Size consistency of a 2-RDM bound: the π electrons of vinyl chloride with its C2–H6 bond stretched to 2.00 Å, far from a copy

A. Vinyl chloride (C₂H₃Cl, SMILES C=CCl, with its heavy atoms numbered from the left), with its C2–H6 bond stretched from 1.08 to 2.00 Å. Bond lengths in Å: C1–C2 1.32. We keep 4 electrons in 3 atom-centred combinations of RHF/6-31G orbitals, and freeze the other 28. They are 1 = p(C1), 2 = p(C2), 3 = p(Cl).

B is a copy of A, with orbitals 4, 5 and 6.

H = Σ h_pq E_pq + ½ Σ (pq|rs)(E_pq E_rs − δ_qr E_ps), where E_pq = a_p†a_q + b_p†b_q, and a and b annihilate up and down electrons. Our bounds are for this finite model, defined by these rounded integrals, with h_pq = h_qp, (pq|rs) = (qp|rs) = (rs|pq) and all others zero. All energies are in millihartree.
h11 = −1100, h22 = −1309, h33 = −1454, h44 = −1100, h55 = −1309, h66 = −1454, h12 = −141, h13 = 3, h23 = −85, h45 = −141, h46 = 3, h56 = −85
(11|11) = 612, (11|22) = 332, (11|33) = 185, (22|22) = 634, (22|33) = 272, (33|33) = 538, (44|44) = 612, (44|55) = 332, (44|66) = 185, (55|55) = 634, (55|66) = 272, (66|66) = 538
(12|12) = 5, (23|23) = 2, (45|45) = 5, (56|56) = 2
(11|12) = −11, (11|13) = 3, (11|23) = −2, (22|12) = −11, (22|13) = 1, (22|23) = −5, (33|12) = −2, (33|13) = 2, (33|23) = −1, (44|45) = −11, (44|46) = 3, (44|56) = −2, (55|45) = −11, (55|46) = 1, (55|56) = −5, (66|45) = −2, (66|46) = 2, (66|56) = −1

A and B are so far apart that they don't interact, but we treat them as one system, with one electron added, so N = 9. Does the error of a lower bound add over the two, and how cheaply can we bound the energy E of the lowest doublet to within 0.7, using no density matrix that covers a whole molecule? The variational 2-RDM (two-electron reduced density matrix) lower bound, or bootstrap, is a semidefinite program. Its unknowns are the one- and two-body moments (expectation values), and it minimizes ⟨H⟩ under conditions that the true state meets. The moments that it finds, the minimizer, need not be those of any state. They can be taken real, and averaged over spin rotations, the changes of orbitals' signs that leave H unchanged and a common phase of A's orbitals. For an open shell, averaging over rotations makes the program smaller but the bound weaker. We start with the sum rules ⟨N⟩ = 9, ⟨E_pq N⟩ = 9⟨E_pq⟩ and ⟨S²⟩ = ¾, and with ⟨O†O⟩ ≥ 0 for every O that removes two electrons (the P condition), adds two (Q) or moves one (G). At each step we try further conditions, going on to larger ones, up to a limit, if none gains much. We shortlist them by their results, and from that list keep the cheapest that meets the target, or else the cheapest that gains at least three quarters as much as the best.

For orbital 1, say, α1 = a1†a1, β1 = b1†b1, α1′ = 1 − α1, n1 = E11, m1 = 2 − n1, q1 = n1 − 1, S1 is its spin, and z1 and s1 project on zero and single occupation. A configuration lists the number of electrons in each orbital. The upper bound comes from a trial state, here an equal mixture of the two degenerate lowest doublet eigenvectors, at −7257.97. Its main configurations, with their weights rounded down, are 122112 16.9%, 112122 16.9%, 212112 16.6%, 112212 16.6%, 122022 3.5%, 022122 3.5%. Numbers are computed in floating point unless they are called proved. Proved bounds are rounded outwards. Unproved energies and gains can be off by 1 in their last digit, as we round them so that they add up. Working uses the printed numbers, an expectation value given without working uses the unrounded moments, and a 0 may be a small number rounded.

The best way to share the electrons is A with 4 electrons and spin 0, at −3749.724, and B with 5 electrons and spin ½, at −3508.244, or the reverse. On each alone, P, Q and G leave gaps of 0.00 and 0.00, which add up to 0.00. H has no terms that link A and B, so equally good minimizers can differ in the moments that do, and a difference or violation there may cost no energy.

Step 1. P, Q and G give −7300.01, which leaves a gap of 42.04. We show a few of the moments, rounded, in units of 10⁻³. We mostly pick ones that differ a lot from the trial state's, or that a test below depends on.
moment | meaning | trial state | minimizer
s4 | p(C1) of B singly occupied | 603 | 673
s5 | p(C2) of B singly occupied | 592 | 655
q4q5 | excess electrons in p(C1) of B times excess electrons in p(C2) of B | −134 | −187
S1·S4 | spin correlation of p(C1) of A and p(C1) of B | 0 | −46
S2·S5 | spin correlation of p(C2) of A and p(C2) of B | 0 | −47
E21² | a pair from p(C1) of A to p(C2) of A | 139 | 74
E54m4 | an electron from p(C1) of B to p(C2) of B, times holes in p(C1) of B | 221 | 148
Against the trial state, the minimizer changes the terms of H that move no electrons by −122.6. Among the others, it saves most on moving a pair from p(C1) of A to p(C2) of A (−0.3), then a pair from p(C1) of B to p(C2) of B (−0.3).

From the trial state to the minimizer, A's mean number of electrons goes 4.5000 → 4.5000, its variance 0.2500 → 0.0016 and its squared spin 0.3750 → 0.5613. A's energy changes by −21.02, and B's by −21.02.

At each step we separately build a bound on each molecule's own energy, and may reserve a numbered test for one of them, even if other kinds of test promise more. To find the other numbered tests, we scan thousands of simple inequalities at the minimizer, and pick a few that it breaks, favouring short ones with a large estimated gain.

(1) X = q4 + q5 − m6, the electrons in molecule B less 4, takes integer values, so X² ≥ X.
⟨X⟩ = ⟨q4 + q5 − m6⟩ = 251 + 272 − 23 = 500
⟨X²⟩ = ⟨2 + m6 − s4 − s5 + 2 z6 + 2 q4q5 − 2 q4m6 − 2 q5m6⟩ = 2000 + 23 − 673 − 655 + 2(0) + 2(−187) − 2(13) − 2(21) = 253
⟨½X(X − 1)⟩ = ½(253) − ½(500) = −123.5, which is impossible. The trial state gives 0.

Erdahl's T1 condition is ⟨O†O + OO†⟩ ≥ 0 for any sum O of products of three annihilators. The three-body terms cancel.
(2) This tests the amplitude for moving an electron from p(C1) of B to p(C2) of B with the T1 operators u = a4b4a5 and v = a4a5b5, writing (u,v) for ⟨u†v + vu†⟩.
(u,u) = ⟨α4β4α5 + α4′β4′α5′⟩ = ⟨1 − α4 − β4 − α5 + α4β4 + α4α5 + β4α5⟩ = 1000 − 626 − 626 − 636 + 289 + 261 + 407 = 69
(v,v) = ⟨α4α5β5 + α4′α5′β5′⟩ = ⟨1 − α4 − α5 − β5 + α4α5 + α4β5 + α5β5⟩ = 1000 − 626 − 636 − 636 + 261 + 407 + 308 = 78
(u,v) = ⟨b5†b4 − b5†b4α4 − b5†b4α5⟩ = 283 − 209 − 211 = −137
For O = u + v, (O,O) = 69 + 78 + 2(−137) = −127, which is impossible. The trial state gives 11.4.

(3) Let F be the part of H on molecule B.
Diagonalizing it for each number of electrons and spin that can occur there, and rounding down to eighths, shows that F is at least: (0, 0) 0, (1, ½) −1502.875, (2, 0) −2650, (2, 1) −2592.25, (3, ½) −3350.125, (3, 3/2) −3081, (4, 0) −3749.75, (4, 1) −3562.875, (5, ½) −3508.25, (6, 0) −2800.
With X = n4 + n5 + n6 − 5, it follows that F ≥ L = −3508.25 + 242 X. This is a subsystem constraint.
As plain numbers, the minimizer has ⟨F⟩ = −3650.01 and ⟨X⟩ = −0.5, so ⟨F − L⟩ = −3650.01 + 3508.25 − 242(−0.5) = −20.76, which is impossible. The trial state gives 0.27.

T2 is like T1, but for products of a creator followed by two annihilators. Braces limit O to some orbitals. Three sets in braces give the orbitals for each of O's three factors. Doublet or quartet limits O to that spin. We can ask that a few orbitals have a positive reduced density matrix, with only the electron numbers and spins that the other orbitals can complete. Its higher moments are new unknowns, shared with any other condition on those orbitals.
A condition's cost is its number of Lagrange multipliers: one for an equation or inequality, and r(r + 1)/2 for each spin block with r rows, which makes 2034 for P, Q and G. Its least eigenvalue is that of its matrix at the current minimizer, in the moments' units, with a row for each distinct product of operators. Its gain is the rise in the bound when we add it and solve again. A density matrix has a row for each allowed state. Higher moments are chosen to make the least eigenvalue as large as possible, even where kept conditions share them.
We usually include T1 or T2 on one whole molecule, drawn at random. To search for good orbitals for another condition, we estimate the gains of many choices, solve with up to three of the most promising, and list the best. Other candidates may just take the orbitals of a numbered test. In all we solve with 14 conditions, and list 10.
condition | cost | least eigenvalue | gain
(2) alone | 1 | – | 23.05
(1) alone | 1 | – | 38.66
(3) alone | 1 | – | 20.70
T1 on {4,5} | 3 | −62 | 23.32
T1 on {4}{4,5}{5,6} | 16 | −73 | 37.78
(1) for every choice of orbitals | 20 | – | 38.66
density matrices of {1,2,4}, {1,2,5} and {1,2,6} | 210 | −14 | 29.19
T1 on {1,4,5,6} | 220 | −73 | 38.09
quartet T2 on {1,4,5,6} | 300 | 0 | 0.00
T2 on {1,2,3} | 423 | −0.01 | 0.00
We keep (1) alone, and the gap falls to 3.38.

Step 2. The unit is now 10⁻⁴.
moment | meaning | trial state | minimizer
s4 | p(C1) of B singly occupied | 6030 | 6189
S1·S4 | spin correlation of p(C1) of A and p(C1) of B | 0 | −76
S2·S5 | spin correlation of p(C2) of A and p(C2) of B | 0 | −70
E21² | a pair from p(C1) of A to p(C2) of A | 1390 | 1245
E54m4 | an electron from p(C1) of B to p(C2) of B, times holes in p(C1) of B | 2208 | 2094

A's mean number of electrons goes 4.5000 → 4.5000, its variance 0.2500 → 0.2500 and its squared spin 0.3750 → 0.4043. A's energy changes by −1.69, and B's by −1.69.

(4) This tests the amplitude for moving an electron from p(C1) of B to p(C2) of B with the T1 operators u = a4b4a5, v = a4a5b5 and w = a4a5b6.
(u,u) = ⟨α4β4α5 + α4′β4′α5′⟩ = ⟨1 − α4 − β4 − α5 + α4β4 + α4α5 + β4α5⟩ = 1311
(v,v) = ⟨α4α5β5 + α4′α5′β5′⟩ = ⟨1 − α4 − α5 − β5 + α4α5 + α4β5 + α5β5⟩ = 1374
(w,w) = ⟨α4α5β6 + α4′α5′β6′⟩ = ⟨β6′ + α4α5 − α4β6′ − α5β6′⟩ = 2642
(u,v) = ⟨b5†b4 − b5†b4α4 − b5†b4α5⟩ = −1349
(u,w) = ⟨b4†b6 − b4†b6α4 − b4†b6α5⟩ = 217
(v,w) = ⟨−b5†b6 + b5†b6α4 + b5†b6α5⟩ = 208
For O = 5u + 5v − w, (O,O) = 25(1311) + 25(1374) + 2642 + 50(−1349) − 10(217) − 10(208) = −1933, which is impossible. The trial state gives 1710.

(5) Let F be the part of H on molecule B.
Diagonalizing it for each number of electrons and spin that can occur there shows that F is at least: (0, 0) 0, (1, ½) −1502.875, (2, 0) −2650, (2, 1) −2592.25, (3, ½) −3350.125, (3, 3/2) −3081, (4, 0) −3749.75, (4, 1) −3562.875, (5, ½) −3508.25, (6, 0) −2800.
With X = n4 + n5 + n6 − 4 and T = S4 + S5 + S6, it follows that F ≥ L = −3750 − 47 X + 219 X² + 93 T².
As plain numbers, the minimizer has ⟨F⟩ = −3630.67, ⟨X⟩ = 0.5, ⟨X²⟩ = 0.5 and ⟨T²⟩ = 0.4043, so ⟨F − L⟩ = −3630.67 + 3750 + 47(0.5) − 219(0.5) − 93(0.4043) ≈ −4.27, which is impossible. The trial state gives 0.14.

T2′ extends T2 by letting each of its two squares add its own single annihilators, on any of the same orbitals, to O. A triangle inequality says that the probabilities of an occupation pattern on three spin orbitals and of its opposite have a nonnegative sum.
We solve with 17 conditions, and list 9.
condition | cost | least eigenvalue | gain
(5) alone | 1 | – | 1.63
T1 on {4}{5,6}{4,5,6} | 22 | −76 | 1.70
T1 on {4,5,6} | 37 | −76 | 1.70
T2′ on {4,5} | 81 | −41 | 0.81
T2 on {4,5}†{4,5}{4,5,6} | 157 | −45 | 0.77
T1 on {1,4,5,6} | 220 | −76 | 1.70
quartet T2 on {2,4,5,6} | 300 | −0.79 | 0.02
T2 on {1,2,3} | 423 | −47 | 1.24
all triangle inequalities | 440 | 63 | 0.00
The last addition has raised the gain of T2 on {1,2,3} from 0.00 to 1.24. We keep (5) alone, and the gap falls to 1.75.

Step 3.
moment | meaning | trial state | minimizer
s1 | p(C1) of A singly occupied | 6030 | 6128
S1·S2 | spin correlation of p(C1) of A and p(C2) of A | −2549 | −2381
S4·S5 | spin correlation of p(C1) of B and p(C2) of B | −2549 | −2693
E54 | an electron from p(C1) of B to p(C2) of B | 6919 | 7034
E21m1 | an electron from p(C1) of A to p(C2) of A, times holes in p(C1) of A | 2208 | 1966

A's mean number of electrons goes 4.5000 → 4.5289, its variance 0.2500 → 0.2492 and its squared spin 0.3750 → 0.4261. A's energy changes by +5.29, and B's by −7.04.

(6) This tests the amplitude for moving an electron from p(C1) of A to p(C2) of A with the T1 operators u = a1b1a2, v = a1a2b2, w = a1a2b3 and x = a1b2a3.
(u,u) = ⟨α1β1α2 + α1′β1′α2′⟩ = ⟨1 − α1 − β1 − α2 + α1β1 + α1α2 + β1α2⟩ = 1383
(v,v) = ⟨α1α2β2 + α1′α2′β2′⟩ = ⟨1 − α1 − α2 − β2 + α1α2 + α1β2 + α2β2⟩ = 1445
(w,w) = ⟨α1α2β3 + α1′α2′β3′⟩ = ⟨β3′ + α1α2 − α1β3′ − α2β3′⟩ = 2781
(x,x) = ⟨α1β2α3 + α1′β2′α3′⟩ = ⟨α3′ + α1β2 − α1α3′ − β2α3′⟩ = 4307
(u,v) = ⟨b2†b1 − b2†b1α1 − b2†b1α2⟩ = −1418
(u,w) = ⟨b1†b3 − b1†b3α1 − b1†b3α2⟩ = 227
(u,x) = ⟨a2†b1†b2a3⟩ = 200
(v,w) = ⟨−b2†b3 + b2†b3α1 + b2†b3α2⟩ = 218
(v,x) = ⟨a2†a3 − a2†a3α1 − a2†a3β2⟩ = −528
(w,x) = ⟨−a2†b3†b2a3⟩ = −26
For O = 11u + 11v − 2w + x, (O,O) = 121(1383) + 121(1445) + 4(2781) + 4307 + 242(−1418) − 44(227) + 22(200) − 44(218) + 22(−528) − 4(−26) = −12229, which is impossible. The trial state gives 5809.

(7) Let F be the part of H on molecule A.
Diagonalizing it for each number of electrons and spin that can occur there shows that F is at least: (0, 0) 0, (1, ½) −1502.875, (2, 0) −2650, (2, 1) −2592.25, (3, ½) −3350.125, (3, 3/2) −3081, (4, 0) −3749.75, (4, 1) −3562.875, (5, ½) −3508.25, (6, 0) −2800.
With X = n1 + n2 + n3 − 5 and T = S1 + S2 + S3, it follows that F ≥ L = −3579.25 + 390 X + 219 X² + 93 T².
As plain numbers, the minimizer has ⟨F⟩ = −3623.69, ⟨X⟩ = −0.4711, ⟨X²⟩ = 0.4711 and ⟨T²⟩ = 0.4261, so ⟨F − L⟩ = −3623.69 + 3579.25 − 390(−0.4711) − 219(0.4711) − 93(0.4261) ≈ −3.51, which is impossible. The trial state gives 0.89. Mixing in 3.51/4.4 ≈ 80% of the trial state would repair it, so alone it can close at most that much of the gap.

We solve with 12 conditions, and list 10.
condition | cost | least eigenvalue | gain
(7) alone | 1 | – | 1.15
T1 on {1}{1,2}{2,3} | 16 | −74 | 1.59
T1 on {1}{2,3}{1,2,3} | 22 | −76 | 1.64
T1 on {4,5,6} | 37 | −2.9 | 0.07
T2 on {1,2} | 39 | −42 | 0.71
quartet T2 on {1,2,3} | 45 | −0.66 | 0.02
(6) for every choice of orbitals | 120 | – | 0.65
density matrices of {1,2,4}, {1,2,5} and {1,2,6} | 210 | −9.8 | 1.45
T2′ on {1,2}†{1,2}{1,2,3} | 274 | −46 | 1.18
T2 on {1,2,3} | 423 | −48 | 1.24
The last addition has cut the gain of T1 on {4,5,6} from 1.70 to 0.07. We keep (7) alone, and the gap falls to 0.60.

In place of our additions, the density matrices of {1,2,3} and {4,5,6} would treat each molecule exactly, cost 140 and leave 0.00. Since H conserves A's number of electrons, we could also fix it with further sum rules, and take the least of the bounds for all possible numbers. For those nearest the trial state's, P, Q and G alone then give −6151.70 for 3, −7257.97 for 4, −7257.97 for 5 and −6151.70 for 6.

Our three additions cost 3, and meet the target. Leaving out each addition in turn would lose 41.44, 1.46 and 1.15. For comparison, P, Q and G would leave 0.01 with all of T1 at a cost of 2695, or 41.95 with all of T2′ at a cost of 30201.

For the member of the multiplet with Sz = S, which S₊ annihilates, instead of the average over rotations, P, Q and G alone would cost 5772 and leave an energy gap of 12.97.

For the conditions that we kept, the Lagrange multipliers write H as a constant plus terms with nonnegative expectation values (a sum-of-squares certificate, too long to print). Rounding them and the trial state, checking in exact arithmetic and rounding the result outwards proves −7258.57 ≤ E ≤ −7257.96.
Evaluating the certificate in the trial state shows where the remaining gap is, rounded so as to add up: 0.12 in P, 0.02 in Q, 0.06 in G, 0.06 in (5) and 0.34 in (7). The other condition has under 0.01.